A sum of squares for an Anderson impurity model on a bow tie

The operator cᵢσ removes an electron of spin σ, with nᵢσ = c†ᵢσcᵢσ and nᵢ = nᵢ↑ + nᵢ↓. Summing over both spins, over all sites and over the bonds 1–2, 1–3, 2–3, 3–4, 3–5, 4–5, H = −Σ t(c†ᵢσcⱼσ + h.c.) + Σ U nᵢ↑nᵢ↓ + Σ ε nᵢ. There are N particles. Enclose the lowest eigenvalue E₀ for
  (a) t = 1; U = 2 on site 3 and 0 elsewhere; ε = −1 on site 3 and 0 elsewhere; N = 4
  (b) t = −2; U = 4 on site 3 and 0 elsewhere; ε = −3 on site 3 and 0 elsewhere; N = 4

Bounds are rounded outwards (lower ones down, upper ones up). Unless stated otherwise, percentages come from the rounded numbers as printed.

(a) The aim is to write the energy as a constant plus squares A†A, whose means cannot be negative. H is unchanged by complex conjugation, ↑ ↔ ↓ and the site permutations (1 4 2 5) and (1 2). Average the ground state over the group that these generate, and write ≃ between operators that then have equal means. Then H ≃ −2n₃↑ − 8c†₁↑c₂↑ − 16c†₁↑c₃↑ + 2n₃↑n₃↓. Take
  A₁ = 5c₂↑ − 6c₃↑ + 9c₄↑ − 3c₅↑ − 2n₃↓c₃↑
    A₁†A₁ = 25n₂↑ + 36n₃↑ + 81n₄↑ + 9n₅↑ + 28n₃↑n₃↓ − (30c†₂↑c₃↑ − 45c†₂↑c₄↑ + 15c†₂↑c₅↑ + 54c†₃↑c₄↑ − 18c†₃↑c₅↑ + 27c†₄↑c₅↑ + 10n₃↓c†₂↑c₃↑ + 18n₃↓c†₃↑c₄↑ − 6n₃↓c†₃↑c₅↑ + h.c.) ≃ 115n₁↑ + 36n₃↑ − 54c†₁↑c₂↑ − 132c†₁↑c₃↑ + 60c†₁↑c₄↑ + 28n₃↑n₃↓ − 44n₃↑c†₁↓c₃↓
  A₂ = 2c†₁↑ + c†₂↑ + 11c†₃↑ + 10c†₄↑ + 10c†₅↑ − 2n₃↓c†₃↑
    A₂†A₂ = 326 − 4n₁↑ − n₂↑ − 121n₃↑ − 40n₃↓ − 100n₄↑ − 100n₅↑ + 40n₃↑n₃↓ − (2c†₁↑c₂↑ + 22c†₁↑c₃↑ + 20c†₁↑c₄↑ + 20c†₁↑c₅↑ + 11c†₂↑c₃↑ + 10c†₂↑c₄↑ + 10c†₂↑c₅↑ + 110c†₃↑c₄↑ + 110c†₃↑c₅↑ + 100c†₄↑c₅↑ − 4n₃↓c†₁↑c₃↑ − 2n₃↓c†₂↑c₃↑ − 20n₃↓c†₃↑c₄↑ − 20n₃↓c†₃↑c₅↑ + h.c.) ≃ 326 − 205n₁↑ − 161n₃↑ − 204c†₁↑c₂↑ − 506c†₁↑c₃↑ − 120c†₁↑c₄↑ + 40n₃↑n₃↓ + 92n₃↑c†₁↓c₃↓
  (Σn − 4) ≃ −4 + 8n₁↑ + 2n₃↑, whose mean is 0
Let W = 2A₁†A₁ + A₂†A₂ − 3(Σn − 4), and compare it with the energy term by term:
operator | coefficient in W | in 48H
c†₁↑c₂↑ | 2·(−54) − 204 = −312 | −384
c†₁↑c₃↑ | 2·(−132) − 506 = −770 | −768
n₃↑n₃↓ | 2·28 + 40 = 96 | 96
n₃↑ | 2·36 − 161 − 3·2 = −95 | −96
n₁↑ | 2·115 − 205 − 3·8 = 1 | 0
c†₁↑c₄↑ | 2·60 − 120 = 0 | 0
n₃↑c†₁↓c₃↓ | 2·(−44) + 92 = 4 | 0
1 | 326 − 3·(−4) = 338 | 0
So 48H ≃ W − 338 − n₁↑ − n₃↑ − 72c†₁↑c₂↑ + 2c†₁↑c₃↑ − 4n₃↑c†₁↓c₃↓. As ⟨W⟩ ≥ 0 and products of n's have means in [0, 1] and the other terms in [−½, ½], E₀ ≥ (−338 − 1 − 1 − 36 − 1 − 2)/48 = −379/48 ≥ −7.8959.

For an upper bound, fill the orthogonal orbitals (1, 1, 2, 1, 1) and (1, 1, 0, −1, −1) with both spins. Then γᵢⱼ = ⟨c†ᵢcⱼ⟩ for one spin is the sum of vᵢvⱼ/|v|² over the orbitals v, so γ₁₁ = γ₂₂ = γ₄₄ = γ₅₅ = γ₁₂ = γ₄₅ = 3/8, γ₃₃ = 1/2, γ₁₃ = γ₂₃ = γ₃₄ = γ₃₅ = 1/4. By Wick's theorem, ⟨nᵢnⱼ⟩ = γᵢᵢγⱼⱼ − γᵢⱼ², without the last term for opposite spins, so ⟨n₃↑n₃↓⟩ = 1/4. This gives −8·(3/8) − 16·(1/4) = −7 from the hopping, 2·(1/4) = 1/2 from the interaction and −2·(1/2) = −1 from the site terms. So ⟨H⟩ = −15/2 = −7.5.

Hence −7.8959 ≤ E₀ ≤ −7.5, a gap of 5.7% of the energy that the trial state gains by hopping (7). Numerically (uncertified) E₀ ≈ −7.6272, so the lower bound has 68% of the slack. Of the unrounded lower bound's slack in the ground state, in shares rounded to add up, the squares in turn hold 4%, 6%, and the leftover terms 90%.

(b) Average as before. Then H ≃ −6n₃↑ + 16c†₁↑c₂↑ + 32c†₁↑c₃↑ + 4n₃↑n₃↓. Take
  A₁ = c₂↑ + 8c₃↑ + 12c₄↑ + 11c₅↑ + n₃↓c₃↑
    A₁†A₁ = n₂↑ + 64n₃↑ + 144n₄↑ + 121n₅↑ + 17n₃↑n₃↓ + (8c†₂↑c₃↑ + 12c†₂↑c₄↑ + 11c†₂↑c₅↑ + 96c†₃↑c₄↑ + 88c†₃↑c₅↑ + 132c†₄↑c₅↑ + n₃↓c†₂↑c₃↑ + 12n₃↓c†₃↑c₄↑ + 11n₃↓c†₃↑c₅↑ + h.c.) ≃ 266n₁↑ + 64n₃↑ + 264c†₁↑c₂↑ + 384c†₁↑c₃↑ + 46c†₁↑c₄↑ + 17n₃↑n₃↓ + 48n₃↑c†₁↓c₃↓
  A₂ = c†₁↑ + 3c†₂↑ − 8c†₃↑ + 2c†₄↑ + 2c†₅↑ + 3n₃↓c†₃↑
    A₂†A₂ = 82 − n₁↑ − 9n₂↑ − 64n₃↑ − 39n₃↓ − 4n₄↑ − 4n₅↑ + 39n₃↑n₃↓ − (3c†₁↑c₂↑ − 8c†₁↑c₃↑ + 2c†₁↑c₄↑ + 2c†₁↑c₅↑ − 24c†₂↑c₃↑ + 6c†₂↑c₄↑ + 6c†₂↑c₅↑ − 16c†₃↑c₄↑ − 16c†₃↑c₅↑ + 4c†₄↑c₅↑ + 3n₃↓c†₁↑c₃↑ + 9n₃↓c†₂↑c₃↑ + 6n₃↓c†₃↑c₄↑ + 6n₃↓c†₃↑c₅↑ + h.c.) ≃ 82 − 18n₁↑ − 103n₃↑ − 14c†₁↑c₂↑ + 128c†₁↑c₃↑ − 32c†₁↑c₄↑ + 39n₃↑n₃↓ − 48n₃↑c†₁↓c₃↓
  (Σn − 4) ≃ −4 + 8n₁↑ + 2n₃↑, whose mean is 0
Let W = A₁†A₁ + A₂†A₂ − 31(Σn − 4):
operator | in W | in 16H
c†₁↑c₂↑ | 264 − 14 = 250 | 256
c†₁↑c₃↑ | 384 + 128 = 512 | 512
n₃↑n₃↓ | 17 + 39 = 56 | 64
n₃↑ | 64 − 103 − 31·2 = −101 | −96
n₁↑ | 266 − 18 − 31·8 = 0 | 0
c†₁↑c₄↑ | 46 − 32 = 14 | 0
n₃↑c†₁↓c₃↓ | 48 − 48 = 0 | 0
1 | 82 − 31·(−4) = 206 | 0
So 16H ≃ W − 206 + 5n₃↑ + 6c†₁↑c₂↑ − 14c†₁↑c₄↑ + 8n₃↑n₃↓. Thus E₀ ≥ (−206 − 3 − 7)/16 = −27/2 = −13.5.

For an upper bound, fill the orthogonal orbitals (−1, −1, 3, −2, 0) and (1, 0, −1, −2, 3) with both spins. Then γ₁₁ = 2/15, γ₂₂ = γ₁₂ = 1/15, γ₃₃ = 2/3, γ₄₄ = 8/15, γ₅₅ = 3/5, γ₁₃ = γ₃₄ = −4/15, γ₂₃ = γ₃₅ = −1/5, γ₄₅ = −2/5. By Wick's theorem, ⟨n₃↑n₃↓⟩ = 4/9. This gives 8·(1/15) + 16·(−4/15) + 16·(−1/5) + 8·(−2/5) = −152/15 from the hopping, 4·(4/9) = 16/9 from the interaction and −6·(2/3) = −4 from the site terms. So ⟨H⟩ = −556/45 ≤ −12.3555.

Hence −13.5 ≤ E₀ ≤ −12.3555, a gap of 11% of the energy that the trial state gains by hopping (10.133). Numerically E₀ ≈ −12.4914, so the lower bound has 88% of the slack. The squares hold 5%, 8%, and the leftover terms 87%.